The spin of six strongly repelling electrons on a seven-site cluster with 14 bonds

The seven sites have one orbital each, and the 14 bonds are 1–2–…–7, 1–3, 1–4, 1–5, 1–6, 1–7, 2–7, 4–6 and 5–7. The Hamiltonian is H = −t Σ hᵢⱼ + U Σ nᵢ↑nᵢ↓, where hᵢⱼ = Σσ (c†ᵢσ cⱼσ + h.c.) hops along a bond. Here t = −1, so energies are in units of |t|.

This finite Hubbard model holds six electrons, and E(S) is its lowest energy with total spin S. Which spin does the ground state have at large U, and from which U on can that be proved?

Each U that suffices for the proof is rounded up, as are bounds marked ≤, and any U up to which a trial state wins is rounded down. Ratios and percentages come from the printed numbers.

The one-electron levels are −1.806508, −1.618034, −1.458392, −1, 0.618034, 1.091341 and 4.173559. The fully polarized state fills the lowest six, for an energy of −4.1736 at any U. There is one hole, and the product of the matrix elements −t is positive around every loop, so Nagaoka's theorem puts that state among the lowest at U = ∞. Let T be the hopping, P project on states with no doubly occupied site, and Q = 1 − P. At U = ∞ only PTP is left.

S | multiplets in P | in Q | lowest of T | lowest of PTP
0 | 35 | 455 | −9.7659 | −3.5764
1 | 63 | 525 | −9.3075 | −3.8761
2 | 35 | 105 | −7.0714 | −4.0080
3 | 7 | 0 | −4.1736 | −4.1736

The septet wins at U = ∞, and since that state feels no repulsion, its energy E* ≈ −4.1736 is an upper bound at every U. For another spin, let γ be the height of PTP above E*, and κ the depth of T below E*, so that Q(H − E*)Q ≥ U − κ. With B = QTP, the Schur complement shows that this spin lies above E* once U > κ + ‖B(PTP − E*)⁻¹B†‖, and more crudely once U > κ + ‖B‖²/γ. For S = 2 the crude value is about 2.8978 + 17.67/0.1656. Keeping all of QHQ gives the exact U at which the spin passes E*. Each value is rounded up and verified (0.3 s in all), and covers every larger U.

S | κ | γ | ‖B‖² | U that suffices: crude | with the resolvent | with all of QHQ
0 | 5.5923 | 0.5972 | 27.05 | 50.9 | 26.1 | 19.2
1 | 5.1339 | 0.2975 | 24.78 | 88.5 | 35.2 | 29
2 | 2.8978 | 0.1656 | 17.67 | 110 | 33.4 | 29.4

So the ground state is a septet for every U ≥ 29.4. The crude test asks for 3.7 times that, and the resolvent for 1.20 times. Trial states show where full polarization fails. Moving the top electron to the lowest orbital with its spin reversed gains 2.8978, and costs U times the double occupancy Σ⟨nᵢ↑⟩⟨nᵢ↓⟩ = 0.7283×0.0326 + 2×0.6024×0.0586 + 2×0.8509×0.2489 + 2×0.6826×0.1762 ≈ 0.758. A Gutzwiller factor g on the doubly occupied amplitudes trades one for the other.

g | ⟨T⟩ − E* ≤ | double occupancy ≤ | beats E* for U <
1 | −2.8978 | 0.75844 | 3.82
0.7 | −2.7419 | 0.60606 | 4.52
0.5 | −2.2818 | 0.43976 | 5.18
0.3 | −1.2176 | 0.22032 | 5.52
0.2 | −0.3971 | 0.11158 | 3.55
0.1 | 0.5562 | 0.03045 | never

The best state with one reversed spin beats E* up to U = 29.3. The threshold for full polarization therefore lies between 29.3 and 29.4. The table's best Gutzwiller state gets to 19% of the latter. Uncertified values of E(S) − E*, for the spins that depend on U, are:

U | S = 0 | S = 1 | S = 2
1 | −4.187 | −4.187 | −2.197
2 | −3.398 | −3.401 | −1.642
5 | −1.820 | −1.830 | −0.824
10 | −0.613 | −0.737 | −0.344
20 | 0.024 | −0.149 | −0.078
50 | 0.366 | 0.129 | 0.068
100 | 0.481 | 0.214 | 0.117

Other electron numbers N < 7 go the same way.

N | E* | other S | κ | γ | ‖B‖² | U with the resolvent | with all of QHQ
2 | −3.4245 (S = 1) | 0 | 0.1885 | 0.0825 | 17.46 | 6.28 | 2.67
3 | −4.8829 (S = 3/2) | 1/2 | 0.3482 | 0.2823 | 19.12 | 5.74 | 2.14
4 | −5.8829 (S = 2) | 0 | 0.9662 | 0.8920 | 25.28 | 6.51 | 2.39
4 | the same | 1 | 0.8065 | 0.5378 | 20.22 | 7.69 | 3.86
5 | −5.4607 (S = 3/2) | 1/2 | 2.8468 | 0.1958 | 25.86 | 35.3 | 30.3
5 | the same | 5/2 | −0.1958 | 0.1958 | 0.00 | 0 | 0